Carrying a lower bound's operators from one molecule to another: 5 electrons in 4 orbitals of the radical [CH]=C=NN

The radical C₂H₃N₂ (SMILES [CH]=C=NN, with its heavy atoms numbered from the left). Bond lengths in Å: C1–C2 1.22; N3–N4 1.34. We keep 5 electrons in 4 atom-centred combinations of ROHF/6-31G orbitals of the doublet, and freeze the other 24. They are 1 = p(C1), 2 = p(C2), 3 = p(N3), 4 = p(N4).

Let a_p and b_p remove an up and a down electron from orbital p, and E_pq = a_p†a_q + b_p†b_q. Then H = Σ h_pq E_pq + ½ Σ (pq|rs) (E_pq E_rs − δ_qr E_ps) is defined by these rounded integrals, with h_pq = h_qp and (pq|rs) = (qp|rs) = (rs|pq). Any others are set to zero. That can drop small repulsion integrals, apart from their mean field, which we add to h. With that and the rounding, this H is only a model of the active space. Energies are in millihartree.
h11 = −1200, h22 = −1530, h33 = −1759, h44 = −1806, h12 = −166, h13 = 22, h23 = −154, h24 = 5, h34 = −122
(11|11) = 616, (11|22) = 351, (11|33) = 200, (11|44) = 147, (22|22) = 655, (22|33) = 352, (22|44) = 215, (33|33) = 725, (33|44) = 335, (44|44) = 691
(12|12) = 6, (23|23) = 4, (34|34) = 4
(11|12) = −8, (11|13) = 9, (11|14) = −2, (11|23) = −8, (22|12) = −10, (22|23) = −5, (22|34) = −3, (33|12) = −9, (33|13) = 11, (33|14) = −2, (33|23) = −7, (33|34) = −8, (44|12) = −3, (44|13) = 2, (44|24) = 2, (44|34) = 3

E₀ is the lowest energy of this finite-basis H for 5 electrons with total spin 1/2. ⟨H⟩ is linear in the moments γ_pq = ⟨E_pq⟩ and Γ(pq|rs) = ⟨E_pq E_rs⟩ − δ_qr γ_ps, the spin-free one- and two-electron reduced density matrices (RDMs). As H is real, we can take the state to be real, with γ_pq = γ_qp and Γ(pq|rs) = Γ(rs|pq) = Γ(qp|sr). Minimizing ⟨H⟩ over all values of the moments that meet a chosen set of necessary conditions is a semidefinite program, and gives a lower bound (the variational 2-RDM method, or bootstrap).

Our operators are the excitations E_pq, the triplet excitations M_pq = √6 b_p†a_q, the singlet pairs S_pq = b_q a_p + b_p a_q, the triplet pairs T_pq = √6 a_q a_p, the hole pairs S† and T†, and c_p = √2 a_p and c†. The square roots only clear fractions. Averaging a state over all directions of its spin leaves γ and Γ unchanged, so we always do so, for trial states too. Then γ and Γ determine the averages of our operators' products. Normal ordering gives
⟨E_pq†E_rs⟩ = δ_pr γ_qs + Γ(qp|rs)
⟨M_pq†M_rs⟩ = 3δ_pr γ_qs − Γ(qp|rs) − 2Γ(qs|rp)
⟨T_pq†T_rs⟩ = Γ(pr|qs) − Γ(ps|qr)
For holes, add 2δ_pq w_rs + 2δ_rs w_pq − δ_ps w_rq − δ_rq w_ps to each Γ(pq|rs), where w = δ − γ.

The N-representability conditions that we impose are:
- Sum rules, two for the number of electrons and one for the total spin: Σ γ_pp = 5, Σ_r Γ(pq|rr) = 4γ_pq and Σ Γ(pq|qp) = −4.
- Box bounds: 0 ≤ γ_pp ≤ 2, 0 ≤ Γ(pp|qq) ≤ 4, and any other γ is within ±1 and Γ within ±2.
- ⟨A†A⟩ ≥ 0 for each single operator A above.
- The square O†O has ⟨O†O⟩ ≥ 0 for every real combination O of the operators in a chosen basis, so that their moment matrix ⟨A†B⟩ is positive semidefinite. It has a block for each type of operator, and the constant 1 counts as type E. Complete blocks give the P (S, T), Q (S†, T†) and G (E, M) conditions.

This H is small enough to diagonalize, so we do that first. To make a trial state, we take the main kets of the exact lowest state, and optimize and round their amplitudes. This trial state, which we don't normalize, gives an upper bound. In its kets, pq creates the singlet pair a_p†b_q† + a_q†b_p†, pp creates a_p†b_p†, and a lone p creates a_p†.
ψ = 100|12 44 3⟩ + 96|22 44 3⟩ + 81|11 44 3⟩ − 67|33 44 1⟩ − 65|12 33 4⟩ − 62|22 44 1⟩ − 62|23 44 1⟩ − 43|11 33 4⟩ − 38|33 44 2⟩ − 37|22 33 4⟩ + 31|11 44 2⟩ − 17|14 33 2⟩ − 17|22 34 1⟩ − 14|11 23 4⟩ + 14|13 22 4⟩ + 8|11 34 2⟩ − 4|11 22 4⟩ − 4|22 33 1⟩
Its energy is U ≈ −5506.346, and its correlation energy, counted from the determinant of its most occupied natural orbitals, is 37. The orbitals hold 0.98, 1.04, 1.14 and 1.84 electrons. By the gap we mean U minus the lower bound, and by a gain or loss a rise or fall of the lower bound. We also solve with complete blocks beforehand, and use that bound and E₀ to judge our progress and decide when to stop.

We start with the operators that act only within orbitals {1, 2} or {3, 4}:
Complete blocks: c, c†
Block E: 1, E11, E12, E21, E22, E33, E34, E43, E44
Block M: M11, M12, M21, M22, M33, M34, M43, M44
Block S: all but S13, S14, S23 and S24
Block S†: all but S13†, S14†, S23† and S24†
Block T: T12, T34
Block T†: T12†, T34†
The bound is then −5772.4.

At each step we look for single operators or small groups that would rule out the current minimizer, and shortlist them, mainly by cheap estimates that use ψ. We try each candidate by solving again, and keep the one that raises the bound most per operator. Those that we show or work through are picked afterwards: the winner, and a sample that favours large gains and violations. Choices are made before rounding, and ties or very near ties are broken arbitrarily. Gains, losses and computed bounds follow from the rounded gaps, so a very small gain or loss shows as zero. Moments, matrix entries, weights and other diagnostics are each rounded from unrounded values, so they can disagree in the last digits, or show as zero when small. Numbers are computed in floating point unless they are called proved. Proved bounds are rounded outwards, and the windows between them come from the printed numbers, as do percentages. By the minimizer we mean the optimal moments, taken near their analytic centre if they aren't unique.

The dual solution is a certificate: it writes ⟨H⟩ as the bound plus nonnegative terms, such as weighted squares. A term's slack is its value in ψ, so the slacks add up to the gap and show where the bound, or ψ, falls short. In a tight certificate, an operator's square can therefore have a large weight only if the operator nearly annihilates ψ. A certificate's split into squares isn't unique, so squares that we quote in different places can come from different splits. In tables, O combines the new operators, and perhaps some already in the basis, so that its square has a negative average at the minimizer.

Step 1. The gap is 266.1. We try 38 candidates, and show 10.
Slack in each block or other part of the certificate, leaving out any that rounds to zero: box bounds 142, E 50, M 11, S 3, S† 11, c 30, c† 19.
The off-diagonal moments that lower the minimizer's energy most, relative to ψ, are γ23 = 0.76 (0.50 in ψ; coefficient −308 in ⟨H⟩, counting every term with this moment), Γ(13|33) = −2 (0.04 in ψ; coefficient 22 in ⟨H⟩), Γ(11|13) = −2 (0.03 in ψ; coefficient 18 in ⟨H⟩) and Γ(23|33) = 2 (0.29 in ψ; coefficient −14 in ⟨H⟩).
add | O | ⟨O†O⟩ | in ψ | gain
E13 | E13 − 0.8 E22 + 0.8 E33 | −5.4 | 1.3 | 62.4
E31 | E31 − 0.8 E22 + 0.8 E33 | −5.6 | 1.1 | 63.3
E42 | E42 − 0.6 E22 + 0.6 E44 | −2.7 | 0.32 | 7.1
M31 | M31 − 0.7 M11 − 0.7 M33 | −14 | 4.6 | 55.5
M41 | M41 − M44 | −11 | 0.8 | 18.1
M42 | M42 − M43 | −12 | 0.4 | 31.2
S14 | S11 − 0.9 S14 | −5.7 | 1.5 | 6.0
S13† | S33† + 0.9 S13† | −6.4 | 0.75 | 58.7
S23† | S23† − S33† | −4.9 | 1.8 | 19.8
T24† | T24† + T34† | −8.4 | 0.09 | 22.2
We keep E31, which moves an electron from p(C1) to p(N3).

Steps 2 to 13, showing only what we keep:
step | gap | add | O | ⟨O†O⟩ | in ψ | gain
2 | 202.8 | E32 | E32 − 0.8 E33 + 0.5 E44 | −6.2 | 0.84 | 55.4
3 | 147.4 | E23 | E23 − 0.9 E22 | −1.2 | 0.79 | 81.7
4 | 65.7 | E13 | E13 + 0.6 E23 − 0.5 E12 | −0.84 | 0.19 | 19.4
5 | 46.3 | E41 | E41 − 0.8 E33 + 0.6 E44 | −5.3 | 0.39 | 16.9
6 | 29.43 | E42 | E42 − 0.6 E33 + 0.6 E44 | −2.7 | 0.48 | 10.24
7 | 19.19 | S23† | S33† + 0.8 S23† + 0.6 S22† | −0.33 | 0.087 | 4.45
8 | 14.74 | S13† | S13† − 0.8 S33† + 0.3 S12† | −0.26 | 0.007 | 6.59
9 | 8.15 | S24† | S11† + 0.9 S24† + 0.7 S12† | −0.21 | 0.030 | 2.51
10 | 5.64 | S14† | S14† + 0.6 S24† | −0.039 | 0.0030 | 1.31
11 | 4.33 | E14 | E31 + 0.8 E13 + 0.7 E22 − 0.7 E33 + 0.4 E34 − 0.37 E14 | −0.015 | 0.015 | 0.31
12 | 4.02 | M23 | M43 + 0.5 M33 + 0.2 M23 | −0.019 | 0.0041 | 0.39
13 | 3.63 | E24 | (no short one found with round coefficients and a sizeable violation) | – | – | 0.42

With 13 operators added, the gap is 3.21. We stop here, and accept this gap against the 1.896 that complete blocks would leave. We try removing each operator in turn, and drop 22 that add little. We keep these, with a gap of 3.32:
Complete blocks: S†
Block E: all but E44
Block M: M23, M33, M43
Block S: S11, S12, S22

The sum-of-squares certificate for the conditions that we chose, rounded to rational numbers and verified in exact arithmetic, proves E₀ ≥ −5509.67. These are some of its main squares:
weight | operator | slack
223 | E22 + 0.44 E11 − 0.34 E23 − 1.54 + … | 0.44
171 | E11 − 0.41 E33 − 0.38 E12 − 0.6 + … | 0.79
65 | M43 + 0.49 M33 + 0.19 M23 | 0.19
22 | S11 − 0.97 S12 + 0.47 S22 | 0.46
The operator E11 − E12 takes an electron from the antibonding combination of p(C1) and p(C2), φ1 − φ2 (where φ_p is orbital p), which holds only 0.23 electrons. So its square averages to only 0.34 in ψ, against 1.2 for E11 alone.
The operator M43 + 0.4 M33 puts an electron into the combination of orbitals φ4 + 0.4φ3, which already holds 1.99 electrons. So its square averages to only 0.033 in ψ, against 0.40 for M43 alone.
The operator S11 − S12 takes an electron from the antibonding combination of p(C1) and p(C2), φ1 − φ2, which holds only 0.23 electrons. So its square averages to only 0.16 in ψ, against 0.51 for S11 alone.

With the trial state, we have proved −5509.67 ≤ E₀ ≤ −5506.34, a window of 3.33, or 9.0% of ψ's correlation energy. Our earlier diagonalization gave E₀ ≈ −5506.59, so the lower bound is off by 3.08 and the upper by 0.25.

The next molecule: HNOS⁺, the radical cation of thionyl imide (SMILES N=S=O), with its S–O bond stretched from 1.41 to 1.65 Å. It lies in the xy plane. Bond lengths in Å: N–S 1.50. We keep 5 electrons in 4 atom-centred combinations of ROHF/def2-SVP orbitals of the doublet, and freeze the other 26. They are 1 = pz(O), 2 = pz(S), 3 = pz(N), 4 = p(N). We choose molecules whose active orbitals, when localized, have the same pattern of σ and π bonds, if any. We number each one's orbitals to match the last as well as we can, by their integrals and mean-field density, and carry each operator over by those numbers. H now has these integrals:
h11 = −2028, h22 = −2002, h33 = −2380, h44 = −2363, h12 = −71, h13 = −6, h23 = −117
(11|11) = 774, (11|22) = 294, (11|33) = 198, (11|44) = 223, (22|22) = 504, (22|33) = 314, (22|44) = 308, (33|33) = 695, (33|44) = 586, (44|44) = 626
(12|12) = 5, (14|14) = 2, (23|23) = 7, (24|24) = 4, (34|34) = 35
(11|12) = −4, (11|13) = 11, (11|23) = −7, (22|13) = −5, (22|23) = 3, (33|12) = −8, (33|13) = 11, (44|12) = −6, (44|13) = 9, (44|23) = −3
(12|23) = −2, (24|34) = −2

As before, we first diagonalize H, solve with complete blocks, and make a trial state:
ψ = 20|11 33 4⟩ + 18|12 33 4⟩ + 17|11 23 4⟩ − 16|13 22 4⟩ + 5|11 22 4⟩ + 4|22 33 4⟩ + 2|11 34 2⟩ − 2|22 34 1⟩
Its energy is U ≈ −7727.096, and its correlation energy, counted from the determinant of its most occupied natural orbitals, is 42. The orbitals hold 1.45, 1.05, 1.50 and 1.00 electrons.

With the same 32 operators, the bound is −7745.60 and the gap is 18.50. This is what removing some of them would lose, for the last H and for this one:
operator | loss before | loss now
E14 | 0.40 | 0.72
E33 | 3.97 | 14.7
M33 | 1.25 | 0.97
S12† | 3.23 | 4.32
S14† | 0.79 | 9.49
S23† | 3.80 | 5.91
S24† | 1.56 | 0.74

Step 1. The gap is 18.50. We try 21 candidates, and show 7.
Slack by part: single operators 0.2, E 11.2, M 1.2, S 2.1, S† 3.8.
Off the diagonal, the energy is lowered most by γ23 = 0.71 (0.65 in ψ; coefficient −234 in ⟨H⟩), γ13 = −0.15 (−0.41 in ψ; coefficient −12 in ⟨H⟩), Γ(13|22) = −0.27 (−0.54 in ψ; coefficient −10 in ⟨H⟩) and Γ(12|44) = 0.78 (0.65 in ψ; coefficient −12 in ⟨H⟩).
add | O | ⟨O†O⟩ | in ψ | gain
M11 | M23 + 0.8 M33 − 0.2 M11 | −0.066 | 0.23 | 0.47
M12, M22, M32 | M32 + 0.9 M22 + 0.7 M12 | −1.0 | 0.03 | 6.77
M13 | M23 + 0.6 M13 + 0.6 M33 | −0.69 | 0.13 | 4.11
S13 | S12 − 0.8 S11 − 0.5 S22 − 0.3 S13 | −0.085 | 0.064 | 1.32
S23, S33 | S23 − 0.8 S22 − 0.6 S33 | −0.26 | 0.13 | 0.99
T13†, T23† | T23† + 0.5 T13† | −0.36 | 0.001 | 5.06
c1†, c2†, c3† | c2† + 0.7 c1† + 0.7 c3† | −0.17 | 0.042 | 2.38
We keep M13, which moves an electron from pz(N) to pz(O) and flips its spin. The operator M13 + 0.7 M23 puts an electron into the bonding combination of pz(O) and pz(S), φ1 + 0.7φ2, which already holds 1.93 electrons. So its square averages to only 0.26 in ψ, against 1.0 for M13 alone. The new certificate has M13 in the square of M23 + 0.71 M33 + 0.5 M13, with weight 14.

Step 2. The gap is 14.39. We try 22 candidates, and show 7.
Terms with most slack, taking at most one from each block: the square of E11 + 0.9 E22 − 0.42 E23 − 1.84 + … with weight 141 has 5.5; the square of S34† − 0.7 S14† − 0.06 S24† with weight 32 has 2.3; the square of M23 + 0.71 M33 + 0.5 M13 with weight 14 has 1.3.
add | O | ⟨O†O⟩ | in ψ | gain
M11 | M23 + 0.6 M33 + 0.5 M13 − 0.2 M11 | −0.049 | 0.10 | 0.71
M12 | M13 + M23 − 0.8 M12 + 0.7 M33 | −0.19 | 0.11 | 1.27
M21 | M23 + 0.6 M33 + 0.5 M13 + 0.15 M21 | −0.026 | 0.10 | 0.36
M22, M32 | M32 + 0.7 M22 + 0.4 M13 | −0.14 | 0.047 | 2.96
M31, M32 | M32 − 0.8 M31 − 0.7 M33 − 0.5 M23 | −0.31 | 0.10 | 1.85
S13 | S12 − 0.8 S11 − 0.5 S22 − 0.3 S13 | −0.055 | 0.064 | 0.32
S13, S23, S33 | S12 − S22 − 0.7 S11 + 0.7 S23 − 0.4 S33 − 0.3 S13 | −0.27 | 0.10 | 0.53
We keep M22 and M32. The operator M22 + 1.4 M32 puts an electron into the bonding combination of pz(S) and pz(N), φ2 + 1.4φ3, which already holds 1.96 electrons. So its square averages to only 0.30 in ψ, against 1.7 for M22 alone. The new certificate has M22 in the square of M32 + 0.92 M13 + 0.9 M23 + 0.9 M22 + …, with weight 8.3.

With 3 operators added, the gap is 11.43. We stop here, and accept this gap against the 8.78 that complete blocks would leave. We try removing each operator in turn, and drop E14, E24, E34, M43, S11, S12 and S22, which add little. The gap is then 11.59.

The sum-of-squares certificate for the conditions that we chose, rounded to rational numbers and verified in exact arithmetic, proves E₀ ≥ −7738.69. These are some of its main squares:
weight | operator | slack
164 | E11 + 0.71 E22 + 0.31 E32 − 1.67 + … | 4.6
57 | S22† + 0.62 S23† + 0.49 S12† + 0.4 S33† + … | 0.9
33 | E22 − 0.57 E13 − 0.56 E23 − 1.41 + … | 0.3
8.2 | M32 + 0.93 M13 + 0.91 M22 + 0.91 M23 + … | 0.4
To see why S23† and S22† go together, note that S23†|11 23 4⟩ = −S22†|11 33 4⟩ and S23†|11 34 2⟩ = 0.5 S22†|11 33 4⟩. In ψ, |11 23 4⟩, |11 34 2⟩ and |11 33 4⟩ have amplitudes 17, 2 and 20, so they cancel in S23† + 0.8 S22†. Its square averages to 0 in ψ, against 0.50 for S23† alone.

With the trial state, we have proved −7738.69 ≤ E₀ ≤ −7727.09, a window of 11.60, or 28% of ψ's correlation energy. Our earlier diagonalization gave E₀ ≈ −7727.61, so the lower bound is off by 11.08 and the upper by 0.52.

The next molecule: The radical CHFNS (SMILES [CH]=NSF). It lies in the xy plane. Bond lengths in Å: C–N 1.20. We keep 5 electrons in 4 atom-centred combinations of ROHF/6-31G orbitals of the doublet, and freeze the other 34. They are 1 = sp(C), 2 = pz(C), 3 = pz(N), 4 = p(N). H now has these integrals:
h11 = −1924, h22 = −1946, h33 = −2453, h44 = −2357, h14 = 224, h23 = −177
(11|11) = 587, (11|22) = 517, (11|33) = 329, (11|44) = 314, (22|22) = 598, (22|33) = 361, (22|44) = 328, (33|33) = 744, (33|44) = 592, (44|44) = 591
(12|12) = 40, (13|13) = 2, (14|14) = 8, (23|23) = 6, (34|34) = 32
(11|14) = −15, (11|23) = −3, (22|14) = −20, (33|14) = −29, (33|23) = −11, (44|14) = −26, (44|23) = −8
(12|13) = −2, (12|34) = −3, (13|34) = −2, (14|23) = −2

As before, we first diagonalize H, solve with complete blocks, and make a trial state:
ψ = 50|23 44 1⟩ + 42|33 44 1⟩ + 27|11 33 4⟩ + 26|22 44 1⟩ + 19|11 23 4⟩ + 7|11 22 4⟩ + 5|12 44 3⟩
Its energy is U ≈ −7168.978, and its correlation energy, counted from the determinant of its most occupied natural orbitals, is 36. The orbitals hold 1.18, 0.79, 1.21 and 1.82 electrons.

With the same 28 operators, the bound is −7224.2 and the gap is 55.2. This is what removing some of them would lose, for the last H and for this one:
operator | loss before | loss now
1 | 45.2 | 61.9
E13 | 8.91 | 12.6
E21 | 1.88 | 6.0
E32 | 27.0 | 32.6
E42 | 25.8 | 1.7
M13 | 5.66 | 0.0
M23 | 3.79 | 3.8
M32 | 1.67 | 2.6
S11† | 21.1 | 17.4

Step 1. The gap is 55.2. We try 22 candidates, and show 11.
Terms with most slack: the square of E41 − 0.65 E33 + 0.56 E11 + 0.96 + … with weight 85 has 31.
(a) The minimizer has γ22 = 0.98 (0.79 in ψ). For A = T24† and B = T13†,
⟨A†A⟩ = 6 − 3γ22 − 3γ44 + Γ(22|44) − Γ(24|42) = 0.23
⟨A†B⟩ = Γ(12|34) − Γ(14|32) = 0.74, ⟨B†B⟩ = 6 − 3γ11 − 3γ33 + Γ(11|33) − Γ(13|31) = 0.93
So O = A − 0.6B has ⟨O†O⟩ = −0.32, against 0.004 in ψ.
Adding T13† and T24† gains 3.7.
(b) The minimizer has Γ(11|14) = −0.75 (−0.37 in ψ; coefficient −30 in ⟨H⟩), γ11 = 1.00 (1.18 in ψ), Γ(14|41) = −0.40 (−1.00 in ψ; coefficient 8 in ⟨H⟩), Γ(11|11) = 0.00 and Γ(11|44) = 1.70. For O = M41 − 0.5 M11,
⟨O†O⟩ = [3γ11 − 2Γ(11|44) − Γ(14|41)] + 0.25[3γ11 − 3Γ(11|11)] + 3Γ(11|14) = 0.00 + 0.75 − 2.25 = −1.50, against 0.04 in ψ.
Adding M11 and M41 gains 40.7, and separately they gain 0.6 and 9.3.
(c) The minimizer has γ14 = −0.75 (−0.37 in ψ; coefficient 448 in ⟨H⟩) and γ44 = 1.70. For O = E11 + 0.9 E14,
⟨O†O⟩ = [γ11 + Γ(11|11)] + 0.81[γ44 + Γ(14|41)] + 1.8[γ14 + Γ(11|14)] = 1.00 + 1.05 − 2.70 = −0.65, against 0.87 in ψ.
Adding E14 gains 45.9.
Gains from other candidates: E24 → 1.6; M14 → 2.3; M14 and M44 → 41.4; S11 and S14 → 31.1; S12 and S24 → 0.2; T12†, T24† and T34† → 36.2; T24† and T34† → 6.7; c1† and c4† → 35.5.
We keep E14, which moves an electron from p(N) to sp(C).

Step 2. The gap is 9.30. We try 21 candidates, and show 6.
Slack by part: single operators 0.5, E 6.6, M 0.4, S† 1.8.
Terms with most slack: the square of E12 + 0.49 E21 − 0.49 E13 − 0.25 E43 + … with weight 44 has 3.4; the square of S44† + 0.55 S11† + 0.37 S33† − 0.29 S14† + … with weight 29 has 0.8.
Off the diagonal, the energy is lowered most by γ14 = −0.388 (−0.368 in ψ; coefficient 448 in ⟨H⟩), Γ(12|12) = −0.09 (0.00 in ψ; coefficient 40 in ⟨H⟩) and Γ(12|21) = −0.57 (−0.52 in ψ; coefficient 40 in ⟨H⟩).
add | O | ⟨O†O⟩ | in ψ | gain
E24, E34 | E21 + E31 + 0.6 E24 + 0.6 E34 | −0.055 | 0.094 | 0.79
M11, M41 | M32 − M41 + 0.5 M22 + 0.4 M11 | −0.14 | 0.020 | 2.03
M41 | M32 + 0.5 M22 − 0.3 M41 | −0.031 | 0.029 | 1.09
S11, S22, S23 | S22 − 0.5 S23 + 0.4 S11 | −0.12 | 0.12 | 0.62
T12†, T13†, T34† | T34† + 0.7 T13† + 0.3 T12† | −0.083 | 0.0051 | 1.90
T12†, T24†, T34† | T24† + 0.7 T34† + 0.3 T12† | −0.11 | 0.001 | 2.56
We keep M41, which moves an electron from sp(C) to p(N) and flips its spin.

Step 3. The gap is 8.21. We try 22 candidates.
As a check, we then solve for each operator not yet in block E, with these gains: E24 → 0.38; E34 → 0.21; E44 → 0.00.
And for each not yet in block M: M11 → 0.94; M12 → 0.00; M14 → 0.00; M21 → 0.00; M24 → 0.00; M31 → 0.00; M34 → 0.00; M42 → 0.00; M43 → 0.04; M44 → 0.06.
The best of these is also the best of our candidates. We keep M11, which flips the spin in sp(C). Note that M41|11 23 4⟩ = M11|23 44 1⟩. These kets have amplitudes 19 and 50 in ψ, so they cancel in M41 − 0.38 M11. Its square averages to 0.049 in ψ, against 0.53 for M41 alone. The new certificate has M11 in the square of M41 − 0.52 M33 − 0.48 M11 − 0.34 M23 + …, with weight 22.

Step 4. The gap is 7.27. We try 18 candidates, and show 8.
add | O | ⟨O†O⟩ | in ψ | gain
E24 | E21 + 0.8 E12 + 0.8 E31 − 0.6 E13 + 0.2 E24 | −0.022 | 0.13 | 0.36
E34 | E12 + 0.7 E21 + 0.5 E31 − 0.5 E43 − 0.4 E13 − 0.2 E34 | −0.014 | 0.085 | 0.31
M12, M42, M43 | M42 − 0.3 M43 − 0.2 M12 | −0.034 | 0.0057 | 1.17
M42, M43 | M42 − 0.6 M43 | −0.033 | 0.010 | 1.07
S11, S22, S23 | S22 − 0.5 S23 + 0.4 S11 | −0.11 | 0.12 | 0.53
T12†, T24†, T34† | T24† + 0.8 T34† + 0.3 T12† | −0.12 | 0.001 | 2.02
T14†, T23† | T14† − T23† | −0.054 | 0.0088 | 0.11
T24†, T34† | T34† + 0.6 T24† | −0.059 | 0.010 | 1.08
We keep T12†, T24† and T34†.

Steps 5 and 6, showing only what we keep:
step | gap | add | O | ⟨O†O⟩ | in ψ | gain
5 | 5.25 | T13† | T34† + 0.9 T13† − 0.8 T24† | −0.033 | 0.0005 | 0.50
6 | 4.75 | E24 | E43 − 0.8 E12 − 0.2 E21 − 0.1 E24 | −0.010 | 0.030 | 0.50

With 8 operators added, the gap is 4.25. We stop here, and accept this gap against the 2.791 that complete blocks would leave. We try removing each operator in turn, and drop M11, M13 and M33, which add little. The gap is then 4.32.

The sum-of-squares certificate for the conditions that we chose, rounded to rational numbers and verified in exact arithmetic, proves E₀ ≥ −7173.30. These are some of its main squares:
weight | operator | slack
278 | E22 + 0.7 E11 + 0.41 E32 − 1.86 + … | 0.35
78 | T34† + 0.41 T13† + 0.35 T24† + 0.2 T12† | 0.01
73 | E33 − 0.46 E32 − 0.39 E11 − 0.66 + … | 0.08
31 | S33† + 0.93 S23† + 0.46 S22† + 0.2 S14† | 0.05

With the trial state, we have proved −7173.30 ≤ E₀ ≤ −7168.97, a window of 4.33, or 12% of ψ's correlation energy. Our earlier diagonalization gave E₀ ≈ −7169.31, so the lower bound is off by 3.99 and the upper by 0.34.

Here is a summary, with the gap that each H has if we give it the final basis, or complete blocks:
molecule | gap at first | added | dropped | kept | gap then | with the final basis | with complete blocks
1 | 266.1 | 13 | 22 | 32 | 3.32 | 8.76 | 1.896
2 | 18.50 | 3 | 7 | 28 | 11.59 | 13.52 | 8.78
3 | 55.2 | 8 | 3 | 33 | 4.32 | 4.32 | 2.791